Closed-form bounds for a C₂₄H₁₈ hydrocarbon with four hexagons in the Hubbard model

The molecule is C₂₄H₁₈, with the SMILES C(C1=CC=CC=C1)=C1C=CC2=CC=CC(=CC3=CC=CC=C3)C2=C1. Its 24 carbons, numbered in that order, have one π orbital each, and the 27 bonds are 1–2–…–7, 8–9–…–22, 23–24, 1–8, 2–7, 8–24, 11–23, 15–23 and 17–22. The Hamiltonian is H = −t Σ hᵢⱼ + U Σ nᵢ↑nᵢ↓, where hᵢⱼ = Σσ (c†ᵢσ cⱼσ + h.c.) hops along a bond. Here t = 1 and U = 12, so energies are in units of t.

We bracket E₀, the lowest energy of this finite lattice model with 24 π electrons, from the bond graph and its spectrum. Working figures are rounded, while bounds come from interval arithmetic.

Bounds are rounded outwards (lower ones down, upper ones up), and working figures to the nearest. Gaps and percentages come from the printed bounds.

The graph is bipartite, with the 12 atoms 1, 3, 5, 7, 9, 11, 13, 15, 17, 19, 21 and 24 on one sublattice and 12 on the other, so by Lieb's theorem the ground state has spin 0. Its adjacency matrix A has no zero eigenvalues, and the eigenvalues are ±x, where y = x² solves y¹² − 27y¹¹ + 315y¹⁰ − … + 16 = 0. So x = 2.41718, 2.17588, 2.09148, 1.78419, 1.52001, 1.28631, 1.16041, 1 (three times), 0.73392 and 0.12240. Dropping the repulsion gives E₀ ≥ −2Σx ≥ −32.584.

Langer and Mattis's bound splits H − 72 by spin, into two copies of Tσ + 3Σsᵢ(nᵢσ − ½), where Tσ is one spin's hopping and sᵢ = 2nᵢ,−σ − 1 = ±1 is conserved. With s the diagonal matrix of those signs, each is at least −½tr√(A² + 9 − 3(As + sA)). Changing sign on one sublattice reverses only the last term, so by concavity it can be dropped:
E₀ ≥ 72 − tr√(A² + 9) ≈ 72 − 2(3.8526 + 3.7060 + 3.6571 + 3.4905 + 3.3631 + 3.2641 + 3.2166 + 3×3.1623 + 3.0885 + 3.0025) = −8.2558, and the certified bound is E₀ ≥ −8.256.

Counting closed walks avoids the eigenvalues. From tr A² = 54, Jensen's inequality gives E₀ ≥ 72 − 24√(9/4 + 9) ≥ −8.499. The graph has 27 bonds, 36 two-bond paths, 47 three-bond paths, six three-armed stars and four 6-cycles, so tr A⁴ = 2×27 + 4×36 = 198 and tr A⁶ = 2×27 + 12×36 + 6×47 + 12×6 + 12×4 = 888. The Gauss rule with these moments of y = x² has nodes at the roots of 51y² − 295y + 243, 0.995 and 4.789, with weights 16.061 and 7.939. It can only overestimate √(y + 9), whose fourth derivative is negative, so E₀ ≥ −8.257, which recovers 99.6% of the 0.243 that Jensen lost.

For upper bounds, let the two spins fill the negative levels of −A with opposite staggered potentials ±Δ. At Δ = 5.8, with ω = √(x² + Δ²), each eigenvalue ±x contributes −x²/ω to the hopping energy and Δ/ω to the total staggered moment.

x | eigenvalues | ω | x²/ω | Δ/ω
2.41718 | 2 | 6.28353 | 0.92985 | 0.92305
2.17588 | 2 | 6.19471 | 0.76427 | 0.93628
2.09148 | 2 | 6.16557 | 0.70947 | 0.94071
1.78419 | 2 | 6.06822 | 0.52459 | 0.95580
1.52001 | 2 | 5.99587 | 0.38534 | 0.96733
1.28631 | 2 | 5.94093 | 0.27851 | 0.97628
1.16041 | 2 | 5.91494 | 0.22765 | 0.98057
1.00000 | 6 | 5.88558 | 0.16991 | 0.98546
0.73392 | 2 | 5.84625 | 0.09213 | 0.99209
0.12240 | 2 | 5.80129 | 0.00258 | 0.99978

The hopping energy is −8.84824, and the moment per atom is m = 0.969023. Each atom's double occupancy is (1 − mᵢ²)/4, and uneven moments only lower the total, so this spin-density wave's repulsion is at most 72(1 − m²) ≈ 4.39160, and E₀ ≤ −4.456.

A product of singlets puts the six-electron ground state on the hexagons {2, 3, 4, 5, 6, 7}, {8, 9, 10, 11, 23, 24} and {17, 18, 19, 20, 21, 22} (at most −1.3998 each) and the two-electron one on 13–14 and 15–16 (6 − √40 = −0.3246 each), and leaves one electron on each of atoms 1 and 12. The other seven bonds average to zero, so E₀ ≤ −4.848.

With the product of singlets, −8.256 ≤ E₀ ≤ −4.848, a gap of 70% of that state's binding energy from separate atoms. Redoing the closed-form constructions at other U, with Δ retuned (to 0, the free determinant, for U ≤ 1), gives:

U | E₀ ≥ | ≤ spin-density wave | ≤ product of singlets | gap to the best of these
0.5 | −29.823 | −29.583 | −25.356 | 0.81%
1 | −27.425 | −26.583 | −22.926 | 3.2%
2 | −23.410 | −20.669 | −18.700 | 13%
4 | −17.691 | −12.467 | −12.662 | 40%
8 | −11.423 | −6.606 | −7.088 | 61%
16 | −6.409 | −3.356 | −3.673 | 74%